Sturmian bounds for Li₂H₆¹¹⁺ as a staggered trigonal dumbbell

Nucleus 1 (charge 3) is at (0,0,0.4); nucleus 2 (charge 3) is at (0,0,−0.4); nuclei 3–5 (charge 1) are at height z = 0.8, 0.6 from the z axis, at azimuths 0°, 120° and 240°; nuclei 6–8 (charge 1) are at height z = −0.8, 0.6 from the z axis, at azimuths 60°, 180° and 300°. They are held fixed. An electron in ℝ³, at distances r₁, …, r₈ from them, has H = −½Δ − 3/r₁ − 3/r₂ − 1/r₃ − … − 1/r₈ in atomic units. We enclose its ground energy E.

Bounds are rounded outwards (lower ones down, upper ones up), and the ratios Mv/v up for E's lower bound and down for its upper one. Gaps and percentages of −E come from the printed bounds.

The point group D₃d makes the sites within {1,2} and {3–8} equivalent. The table gives the distances Rᵢⱼ, the potential of the other charges Zⱼ, and ⟨H⟩ (rounded up) in each nucleus's own 1s orbital. Distances, overlaps and matrices are shown rounded, but used unrounded.
site | to 1 | to 2 | to 3 | to 4 | to 5 | to 6 | to 7 | to 8 | Σ Zⱼ/Rᵢⱼ | 1s energy
1 | 0 | 0.8 | 0.721 | 0.721 | 0.721 | 1.34 | 1.34 | 1.34 | 10.1 | −14.3
3 | 0.721 | 1.34 | 0 | 1.04 | 1.04 | 1.71 | 2 | 1.71 | 9.99 | −7.81
Site 1 gives E ≤ −14.3, and merging all 12 units of charge gives E ≥ −72.

In the inner product of −½Δ + k²/2, k/rᵢ = Σₙ Pᵢₙ/n, where Pᵢₙ projects on the n² Sturmians of shell n about site i (hydrogen orbitals, all with exponent k). So H ≥ −k²/2 exactly when K = Σ ZᵢPᵢₙ/n is at most k (Birman–Schwinger). Past shell N, replacing 1/n by 1/(N+1) raises K and gives a lower bound on E, while replacing it by 0 gives an upper bound. As Σₙ Pᵢₙ = 1, either leaves a finite matrix.

For N = 1, K ≤ 6 + ½Σ ZᵢPᵢ₁, and that sum's nonzero eigenvalues are those of Mᵢⱼ = S(Rᵢⱼ)Zⱼ, with the overlap S(R) = (1+kR)e^(−kR). For a positive v, the top one lies between the least and greatest (Mv)ᵢ/vᵢ (Collatz–Wielandt). At k = 7.6, S(0.721) = 0.027, S(0.8) = 0.016, S(1.04) = 0.0033 and the rest are under 0.0005. Here are M, with its columns summed over equivalent sites, and a v:
M | 1,2 | 3–8 | v | Mv/v
1 | 3.049 | 0.082 | 1 | 3.131
3 | 0.082 | 1.007 | 1 | 1.089
So K ≤ 6 + 3.131/2 ≤ 7.6, and E ≥ −28.88.
For the upper bound, K ≥ Σ ZᵢPᵢ₁. At k = 3.8, S(0.721) = 0.241, S(0.8) = 0.193, S(1.04) = 0.095, S(1.34) = 0.037, S(1.71) = 0.011 and S(2) = 0.0043. Here are M, with its columns summed over equivalent sites, and a v:
M | 1,2 | 3–8 | v | Mv/v
1 | 3.580 | 0.836 | 7 | 3.818
3 | 0.836 | 1.218 | 2 | 4.144
So K reaches 3.818 ≥ 3.8, and E ≤ −7.22.

More shells, with k tuned, give these bounds in interval arithmetic. Only functions invariant under D₃d are needed, as the ground state is positive.
N | functions | tail 12/(N+1) | lower | upper | gap/(−E) | time
1 | 2 | 6 | −28.4 | −7.3 | 138% | 30 ms
2 | 7 | 4 | −19.0 | −10.1 | 58% | 20 ms
3 | 16 | 3 | −16.5 | −12.6 | 25% | 20 ms
4 | 31 | 12/5 | −15.8 | −14.2 | 10% | 20 ms
6 | 83 | 12/7 | −15.46 | −15.08 | 2.5% | 30 ms
8 | 174 | 4/3 | −15.38 | −15.22 | 1.0% | 40 ms
12 | 514 | 12/13 | −15.341 | −15.288 | 0.35% | 0.2 s
16 | 1137 | 12/17 | −15.331 | −15.306 | 0.16% | 1.5 s
19 | 1841 | 3/5 | −15.327 | −15.312 | 0.098% | 3.8 s
From N = 12 to 19 the gap falls like N^−2.7. The upper bound passes site 1's −14.3 by N = 6. An uncertified Ritz calculation in 398 Gaussians gives −15.321.

A cut only misprices the weight beyond it. Here, uncertified, are the N = 19 trial state's weights ⟨Pᵢₙ⟩ in percent, the Gaussians' ⟨1/rᵢ⟩ = −∂E/∂Zᵢ, and the same derivative of the N = 2 lower bound.
site | n=1 | 2 | 3 | 4 | 5 | 6 | n>6 | ⟨1/rᵢ⟩ | at N=2
1 | 42.4 | 24.7 | 17.4 | 9.7 | 2.4 | 1.2 | 2.2 | 2.35 | 3.72
3 | 1.6 | 10.5 | 27.5 | 28.9 | 14.7 | 6.7 | 10.1 | 1.04 | 1.87
So ⟨−½Δ⟩ ≈ −15.32 + 6×2.35 + 6×1.04 ≈ 5.0. Cutting only some sites from 12 shells to 2 drops the lower bound from −15.35 to −17.64 for {3–8} (15% of −E) and −15.87 for {1,2} (3.4%).

Changing the charge of {3–8}, at N = 12:
charge | E
0.25 | [−10.674, −10.645]
0.5 | [−12.226, −12.188]
0.75 | [−13.781, −13.736]
1 | [−15.341, −15.288]
1.25 | [−16.904, −16.846]
1.5 | [−18.472, −18.409]
E is concave in it, with slope −6⟨1/r₃⟩. So the chords from 1 to 0.25 and 1.5 prove 1.0 ≤ ⟨1/r₃⟩ ≤ 1.07.